Free energy of a three-state model with exclusions on the square lattice

Each site of the infinite square lattice is in one of the states a, b, c. Nearest neighbours may not form the pairs aa, bb or cc, in either order. The states have activities (1, 2, 3). Bound κ = lim Z^(1/N), where Z sums these weights on a rectangle of N sites with free boundaries. The free energy per site is −kT ln κ.

Bounds are rounded outwards (lower ones down, upper ones up), and the gaps between them come from the printed numbers.

Let λₙ and μₙ be the growth factors of Z per row on an open strip and on a cylinder, with rows of n sites. Building Z column by column instead uses a matrix S that is symmetric, because the weights are mirror symmetric. Rayleigh's principle for S, with half of a strip as trial vector, gives κ^(n−m) ≥ λₙ/λₘ for odd m < n, and tr Sⁿ gives κⁿ ≤ μₙ for even n (Calkin–Wilf).

Each growth factor is the top eigenvalue of a transfer matrix T. Rows equivalent under spatial symmetry form one class. Entry (i, j) sums the weights of all rows of class j that can follow one of class i. Rows that are forbidden, or that nothing can follow, are left out.

Strip of 1, on a, b, c: T = [0 2 3; 1 0 3; 1 2 0] has the characteristic factor x³ − 11x − 12, so λ₁ ≈ 3.7664.
Strip of 2, on ab, ac, bc: T = [2 3 6; 2 3 6; 2 3 6], so λ₂ = 11. Closing it changes nothing, so μ₂ = λ₂.
Strip of 3, on aba, abc, aca, acb, bab, bac, bcb, cac, cbc: T = [0 0 0 0 4 12 12 9 0; 0 0 0 6 4 6 12 0 0; 0 0 0 0 4 12 0 9 18; 0 6 0 0 0 6 0 9 18; 2 12 3 0 0 0 0 0 18; 2 6 3 6 0 0 0 0 0; 2 12 0 0 0 0 0 9 18; 2 0 3 12 0 0 12 0 0; 0 0 3 12 4 0 12 0 0] maps (48, 40, 54, 51, 49, 24, 57, 47, 50) to (1591, 1330, 1807, 1707, 1638, 804, 1899, 1554, 1654), so 1554/47 ≤ λ₃ ≤ 804/24. Numerically, λ₃ ≈ 33.266.
Cylinder of 3, on abc alone: μ₃ = 12.
Strip of 4, on abab, abac, abca, abcb, acab, acac, acbc, babc, bacb, bcac, bcbc, cabc: T = [4 6 0 12 6 9 0 12 0 0 36 18; 4 6 0 12 6 9 0 0 12 18 0 0; 0 0 0 0 0 0 0 12 12 18 36 18; 4 6 0 12 0 0 0 12 0 18 36 18; 4 6 0 0 6 9 18 12 0 0 0 18; 4 6 0 0 6 9 18 0 12 18 36 0; 0 0 0 0 6 9 18 12 12 18 36 0; 4 0 6 12 6 0 18 12 0 0 36 0; 0 6 6 0 0 9 18 0 0 0 0 18; 0 6 6 12 0 9 18 0 0 18 36 0; 4 0 6 12 0 9 18 12 0 18 36 0; 4 0 6 12 6 0 0 0 12 0 0 0] has the characteristic factor x³ − 121x² + 1980x − 7776, so λ₄ ≈ 102.41.
Cylinder of 4, on abab, abac, abcb, acac, acbc, bcbc: T = [4 12 24 9 0 36; 4 12 12 9 18 0; 4 6 24 0 18 36; 4 12 0 9 36 36; 0 6 12 9 36 36; 4 0 24 9 36 36] maps (36, 21, 39, 43, 45, 50) to (3519, 2061, 3816, 4203, 4401, 4887), so 4887/50 ≤ μ₄ ≤ 2061/21. Numerically, μ₄ ≈ 97.786.

Each eigenvalue lies between a Rayleigh quotient and the largest ratio (Tv)ᵢ/vᵢ of a positive vector (Collatz–Wielandt), and what follows uses those enclosures unrounded, or the exact values. The table takes the best m, and gives the least gap so far in ln κ over the estimated entropy, Δ ≈ 0.38 per site.
n | m | κ ≥ | κ ≤ | gap/Δ | time
2 | 1 | 2.9205 | 3.3167 | 33% | <0.01 s
3 | 1 | 2.9719 | – | 29% | <0.01 s
4 | 3 | 3.0783 | 3.1447 | 5.6% | <0.01 s
5 | 3 | 3.0922 | – | 4.4% | <0.01 s
6 | 5 | 3.1198 | 3.1331 | 1.1% | <0.01 s
7 | 5 | 3.1230 | – | 0.85% | <0.01 s
8 | 7 | 3.1292 | 3.1319 | 0.23% | 0.07 s
9 | 7 | 3.1299 | – | 0.17% | 0.06 s
10 | 9 | 3.13122 | 3.13176 | 0.045% | 1 s
11 | 9 | 3.13136 | – | 0.034% | 1 s
12 | 11 | 3.13162 | 3.13174 | 0.010% | 11 s

Parity matters here: μ₃^(1/3) = 2.289 is below κ. The trial vector may also weight the states a, b, c along each side of the strip: (1, 1, 30) lifts √(λ₃/λ₁) from 2.9719 to 3.0531, and (0, 3, 1) lifts √(λ₅/λ₃) from 3.0922 to 3.1221.

Altogether 1.141550 ≤ ln κ ≤ 1.141589. With all weights raised to the powers 1 ∓ 0.02, μ₁₂ gives κ ≤ 3.08471 and κ ≤ 3.17958. As ln κ is convex in that power, chords to κ ≥ 3.13162 bound its slope, the mean log weight per site: 0.7546 ≤ ⟨ln w⟩ ≤ 0.7600. So the entropy has 0.3815 ≤ ln κ − ⟨ln w⟩ ≤ 0.3870.